Rydberg blockade on a king's graph with vacancies (18 atoms), at detuning Δ = 1

18 atoms sit on a square grid of spacing 1 (dots are empty):
  1  2  3  4  5
  6  7  8  9 10
 11 12 13 14 15
 16 17  .  . 18
A radius of 1.6 blockades 46 pairs. No such pair may be doubly excited. In units of half the Rabi frequency, H = −Σ σˣᵢ − Δk on the allowed configurations, where k counts excited atoms and Δ = 1. Bound the lowest energy E₀.

Bounds, including those on Hψ/ψ, ⟨k⟩ and the cliques' levels, are rounded outwards (lower ones down, upper ones up). Widths come from the printed bounds.

Keeping the blockade only inside the cliques {1,2,6,7}, {3}, {4,5,9,10}, {8,13,14}, {11,12,16,17}, {15,18} enlarges the space, which can only lower the energy. Each clique is then a superatom whose drive grows as √size, with lowest level −(1 + √(1 + 4×4))/2 > −2.562, −(1 + √(1 + 4×3))/2 > −2.303, −(1 + √(1 + 4×2))/2 = −2 and −(1 + √(1 + 4×1))/2 > −1.619, so E₀ ≥ −3×2.562 − 2.303 − 2 − 1.619 = −13.608.

Off-diagonal elements are ≤ 0, so E₀ ≥ min Hψ/ψ for any ψ > 0 (Barta). The N(k) configurations with k excitations leave at most F(k) atoms free to be excited. Take ψ = 0.77ᵏ. Then Hψ/ψ (last column) is lowest for an excited set that leaves the most free:
k | N | such a set | its free atoms | F | −k/0.77 − k − 0.77F ≥
0 | 1 | {} | {1…18} | 18 | −13.86
1 | 18 | {18} | {1…13,16,17} | 15 | −13.85
2 | 107 | {1,18} | {3,4,5,8…13,16,17} | 11 | −13.07
3 | 259 | {1,3,5} | {11…18} | 8 | −13.06
4 | 257 | {1,3,5,15} | {11,12,13,16,17} | 5 | −13.05
5 | 88 | {1,3,5,11,13} | {15,18} | 2 | −13.04
6 | 9 | {1,3,5,11,13,15} | {} | 0 | −13.8
So this ψ gives E₀ ≥ −13.86. From above, ψ = 0.8ᵏ weights the rows by N×0.64ᵏ ≈ 1, 11.5, 43.8, 67.9, 43.1, 9.45, 0.618. The unrounded weights give ⟨k⟩ ≥ 2.966, so E₀ ≤ −(1 + 2/0.8)⟨k⟩ ≤ −10.38.

Now let ψ be any function of k. Barta gives E₀ ≥ −13.11 if every ratio r(k) = ψ(k+1)/ψ(k) has F(k)r(k) ≤ 13.11 − k − k/r(k−1). Rounding each down:
  r(0) = 13.11/18 → 0.7283
  r(1) = (13.11 − 1 − 1/0.7283)/15 → 0.7157
  r(2) = (13.11 − 2 − 2/0.7157)/11 → 0.7559
  r(3) = (13.11 − 3 − 3/0.7559)/8 → 0.7676
  r(4) = (13.11 − 4 − 4/0.7676)/5 → 0.7797
  r(5) = (13.11 − 5 − 5/0.7797)/2 → 0.8486
and finally 13.11 − 6 − 6/0.8486 ≈ 0.040 ≥ 0. This is a tridiagonal eigenproblem with squared off-diagonals (k+1)F(k) = 18, 30, 33, 32, 25, 12. Rayleigh's upper bound replaces F(k) by its mean (k+1)N(k+1)/N(k), giving 18, 2²×107/18 ≈ 23.8, 3²×259/107 ≈ 21.8, 4²×257/259 ≈ 15.9, 5²×88/257 ≈ 8.56, 6²×9/88 ≈ 3.68.

Barta's and Rayleigh's bounds, each optimized separately, with parameters counted after symmetry and widths relative to the 5.1871 that driving provably gains below −6:
  ψ(k), from the two tridiagonal eigenvalues (6 parameters): [−13.1078, −10.4679], 51%
  a factor per excited atom (18 parameters, 0.1 s): [−12.5514, −11.1384], 27%
  × a function of k (23 parameters, 0.1 s): [−11.9721, −11.1487], 16%
  × a factor per free atom (37 parameters, 0.3 s): [−11.3940, −11.1829], 4.1%
  × pair factors at distance 2 in the blockade graph (82 parameters, 2 s): [−11.3172, −11.1847], 2.6%
  eigenvector (all 739 configurations): [−11.1872, −11.1871]

Elsewhere ψ(k) gives [−3.85, −3.50] at Δ = −4, [−9.90, −7.98] at Δ = 0, [−17.14, −14.22] at Δ = 2 and [−120.61, −120.18] at Δ = 20. For large Δ the ends approach −6Δ − 12/Δ and −6Δ − 3.68/Δ.